Free energy of the spin-½ XXZ model on the pyrochlore lattice with two types of bond at T = 10

The infinite pyrochlore lattice has sites A, B, C and D in each cell (x,y,z). With a bare letter meaning cell 0, the bonds of type 1 are the translates of A–B, A–C, A–D, B–C, B–D and C–D; those of type 2 are the translates of A–B(−1,0,0), A–C(0,−1,0), A–D(0,0,−1), B–C(1,−1,0), B–D(1,0,−1) and C–D(0,1,−1). Each site has Pauli matrices X, Y, Z, and H is the sum of −XᵢXⱼ − YᵢYⱼ + 2 ZᵢZⱼ over bonds of type 1 and −2 XᵢXⱼ − 2 YᵢYⱼ + 4 ZᵢZⱼ over bonds of type 2. Bound f = −T ln tr e^(−H/T) per site.

Bounds are rounded outwards (lower ones down, upper ones up). Gaps and their scale Δ come from the printed numbers, and Δ is rounded up.

Cover the lattice with copies of a tile of N sites. The product of their Gibbs states gives Nf ≤ −T ln tr e^(−H_tile/T) + ⟨cut bonds⟩ (Gibbs–Bogoliubov). For a lower bound, put bonds related by H's symmetries in one class, and divide each coupling in the tile by the share of its class that the tiles keep. H is then the mean of that tiling's symmetric images, and as f is concave in H, Nf is at least the scaled tile's free energy.

The tile 1 = D(0,0,−1), 2 = C(0,−1,0), 3 = B(−1,0,0), 4 = A has these levels, with Sᶻ = ΣZᵢ/2.
Sᶻ = 0: on ↑↑↓↓, ↑↓↑↓, ↑↓↓↑, ↓↑↑↓, ↓↑↓↑, ↓↓↑↑, [−8, −4, −4, −4, −4, 0; −4, −8, −4, −4, 0, −4; −4, −4, −8, 0, −4, −4; −4, −4, 0, −8, −4, −4; −4, 0, −4, −4, −8, −4; 0, −4, −4, −4, −4, −8] gives −24, −8 (×3), 0 (×2)
Sᶻ = ±1: on ↑↑↑↓, ↑↑↓↑, ↑↓↑↑, ↓↑↑↑, [0, −4, −4, −4; −4, 0, −4, −4; −4, −4, 0, −4; −4, −4, −4, 0] gives −12, 4 (×3)
Sᶻ = ±2: 24
The trace is e^(12/5) + 2e^(6/5) + 3e^(4/5) + 2 + 6e^(−2/5) + 2e^(−12/5) ≈ 30.543, and the cut bonds average zero, so f ≤ −8.5478. It lacks a class of bond, and so gives no lower bound.

These are the bounds from the tiles found to keep the most squared coupling, with times that leave out that search.
N | bonds kept | f ≥ | f ≤ | time
4 | 6 of 12 | – | −8.5478 | 0.02 s
8 | 13 of 24 | −12.3251 | −8.5783 | 0.05 s
12 | 21 of 36 | −10.1659 | −8.6051 | 3 s

Now order the sites by z, then y, then x, then letter. Give each a shield, a few earlier sites, and let h be its bonds to earlier sites. By strong subadditivity, f is at least the mean over sites of ⟨h⟩ − T[S(site and shield) − S(shield)]. Each term alone is at least −T ln λmax(R), where R is e^(−h/T) traced over the site.
A has the earlier neighbours B(−1,0,0), C(0,−1,0), D(0,0,−1), and R has eigenvalues 2.283 (×4), 2.974 (×2), 4.138 (×2). Its shield then grows by D(0,1,−1), C(1,−1,0).
B has the earlier neighbours A, C(1,−1,0), D(1,0,−1), and R has eigenvalues 2.065 (×2), 2.414 (×2), 2.749 (×2), 3.432 (×2). Its shield then grows by D(0,1,−1), D(1,1,−1).
C has the earlier neighbours B, A, D(0,1,−1), and R has eigenvalues 2.085 (×2), 2.283 (×2), 2.451 (×2), 2.879 (×2). Its shield then grows by D(0,2,−1), D(−1,2,−1).
D has the earlier neighbours C, B, A, and R has eigenvalues 2.065 (×4), 2.205 (×2), 2.457 (×2). Its shield then grows by D(−1,0,0), D(1,−1,0).
So −(5/2) ln(4.138 × 3.432 × 2.879 × 2.457) gives f ≥ −11.53. The Markov entropy decomposition instead minimizes that mean over density matrices that agree wherever their images under H's symmetries overlap, with shields grown to k sites. Its gap to the best tiling's f ≤ −8.6051 is given relative to Δ = 2.04, the most that the best lower bound lets f lie below −T ln 2.
k | unknown averages | f ≥ | gap/Δ | time
3 | 30 | −9.1043 | 24% | 0.4 s
4 | 209 | −8.9826 | 19% | 2 s
5 | 799 | −8.9692 | 18% | 8 s

These are some uncertified averages in the density matrices that attain those bounds, with a dash where none of them holds the sites.
average | k = 3 | k = 4 | k = 5
⟨XX⟩ on A, B | 0.206 | 0.144 | 0.136
⟨ZZ⟩ on A, B | −0.148 | −0.139 | −0.138
⟨XX⟩ on A, B(−1,0,0) | 0.311 | 0.307 | 0.304
⟨ZZ⟩ on A, B(−1,0,0) | −0.208 | −0.209 | −0.209
⟨ZZ⟩ on A, D(0,1,−1) | 0.110 | 0.057 | 0.038
⟨ZZ⟩ on B(−1,0,0), D(0,1,−1) | – | −0.074 | −0.015
⟨ZZ⟩ on C(0,−1,0), D(0,1,−1) | – | −0.035 | −0.025
⟨ZZ⟩ on D(0,0,−1), D(0,1,−1) | – | −0.039 | −0.026
⟨ZZ⟩ on B, D(0,2,−1) | – | 0.091 | 0.074

With translations as the only lattice symmetry, k = 4 gives −9.0601. For comparison, the high-temperature series −T ln 2 − (45/2)T⁻¹ + 27T⁻² + (279/4)T⁻³ is no bound. It is set beside the bounds on f here.
T | k = 4 ≥ | tiles ≤ | series
40 | −28.274 | −28.180 | −28.270
20 | −14.932 | −14.745 | −14.912
10 | −8.983 | −8.605 | −8.842
5 | −7.206 | −6.430 | −6.328
5/2 | −7.263 | −6.064 | −1.949